Two qubits with Heisenberg exchange, and one mode with transverse coupling

With Pauli matrices X, Y, Z and an untruncated oscillator a, in units of a's quantum,
H = 1.5(Z₁ + Z₂) + 0.5(X₁X₂ + Y₁Y₂ + Z₁Z₂) + a†a + 0.4(X₁ + X₂)(a + a†).
Bound the ground energy E from below, by sums of squares and by constraints on the ground state's moments.

Bounds are rounded outwards (lower ones down, upper ones up). Gaps and percentages come from the printed numbers.

H is real and commutes with Z₁Z₂(−1)^(a†a) and the relabelling (2 → 1, 1 → 2). A Ritz state with up to 8 quanta gives E ≤ −2.58873170, which is S ≈ 0.0887 below the uncoupled level at −2.500. Dropping the square A†A with A = 0.4(X₁ + X₂) + a leaves −0.32 + 1.5(Z₁ + Z₂) + 0.18X₁X₂ + 0.5(Y₁Y₂ + Z₁Z₂), so E ≥ −2.8371, a gap of 2.8 S.

Any other squares A†A may be dropped too, if what remains acts on the qubits alone. Letting A combine a, a† and qubit operators of the same symmetry gives −2.5902, closing 99% of that gap. Further terms in A, the best pair first, with the runners-up in brackets:
X₁X₂a and X₁X₂a†: −2.588776, 99.98% closed (in their place, the pair with Z₁Z₂a would reach about −2.588851 and that with Y₁Y₂a −2.588941).

Pruned and rounded, such a certificate is H = R + Σ Qᵢⱼvᵢ†vⱼ, with Q positive semidefinite and given by its lower triangle:
v = (X₁ + X₂, i(Y₁ + Y₂), a, a†),
Q = [0.391; −0.372, 0.365; 0.253, −0.151, 0.932; 0.147, −0.151, 0, 0.068].
Expanding reproduces H's terms with oscillators, here up to adjoints and relabelling:
X₁a: 0.253 + 0.147 = 0.4
a†a: 0.932 + 0.068 = 1
iY₁a: 0.151 − 0.151 = 0
What remains is R = −1.58 + 0.756(Z₁ + Z₂) − 0.282X₁X₂ − 0.23Y₁Y₂ + 0.5Z₁Z₂, whose lowest eigenvalue gives E ≥ −2.593. This short version closes 98% of the first gap.

Allowing every A that is linear in the oscillator is the same as minimizing ⟨H⟩ over moments of degree 2 with all ⟨A†A⟩ ≥ 0, and gives −2.5887343. An eigenstate also has ⟨[H, O]⟩ = 0.
A ground state has ⟨O†[H, O]⟩ ≥ 0 as well, since O cannot lower its energy. One case limits the fourth moment:
O = a²: ⟨0.8(X₁a†²a + X₂a†²a) + 2a†²a²⟩ ≤ 0.

In the table O runs over the products whose commutator fits the degree, and ⟨Oᵢ†[H, Oⱼ]⟩ is a positive matrix.
constraints | moments | lower bound | gap/S | time
degree 2: squares | 19 | −2.5887343 | 2.9e-5 | 10 ms
and [H, O] | 19 | −2.5887328 | 1.2e-5 | 10 ms
and O†[H, O] | 19 | −2.5887328 | 1.2e-5 | 30 ms
degree 4: squares alone | 44 | −2.5887343 | 2.9e-5 | 20 ms
and O†[H, O] for O = a² | 44 | −2.58873208 | 4.3e-6 | 20 ms
and [H, O] | 44 | −2.58873189 | 2.1e-6 | 20 ms
and O†[H, O] | 44 | −2.58873171* | 1.1e-7 | 60 ms
*Proved, but the solver was too inaccurate to tell whether these constraints give more.
Squares of degree 4 alone gain nothing, as their quartic terms cannot cancel. The solver's residuals are bounded with the ground state's ‖aᵏψ‖ ≤ 0.8ᵏ, which follows from taking those powers for O. Maximizing ⟨H⟩ under the last row's constraints gives E ≤ −2.5887316 with no trial state.

With ⟨H⟩ held below the Ritz bound, the sixth row encloses these moments of the equal mixture of ground states:
moment | first row's optimum (uncertified) | proved
⟨Z₁⟩ | −0.975 | [−0.9749, −0.9748]
⟨X₁X₂⟩ | 0.055 | [0.0546, 0.0547]
⟨Y₁Y₂⟩ | −0.006 | [−0.0065, −0.0064]
⟨Z₁Z₂⟩ | 0.952 | [0.9517, 0.9518]
⟨X₁a⟩ | −0.124 | [−0.1238, −0.1237]
⟨a²⟩ | 0.099 | [0.0989, 0.0990]
⟨a†a⟩ | 0.034 | [0.0339, 0.0340]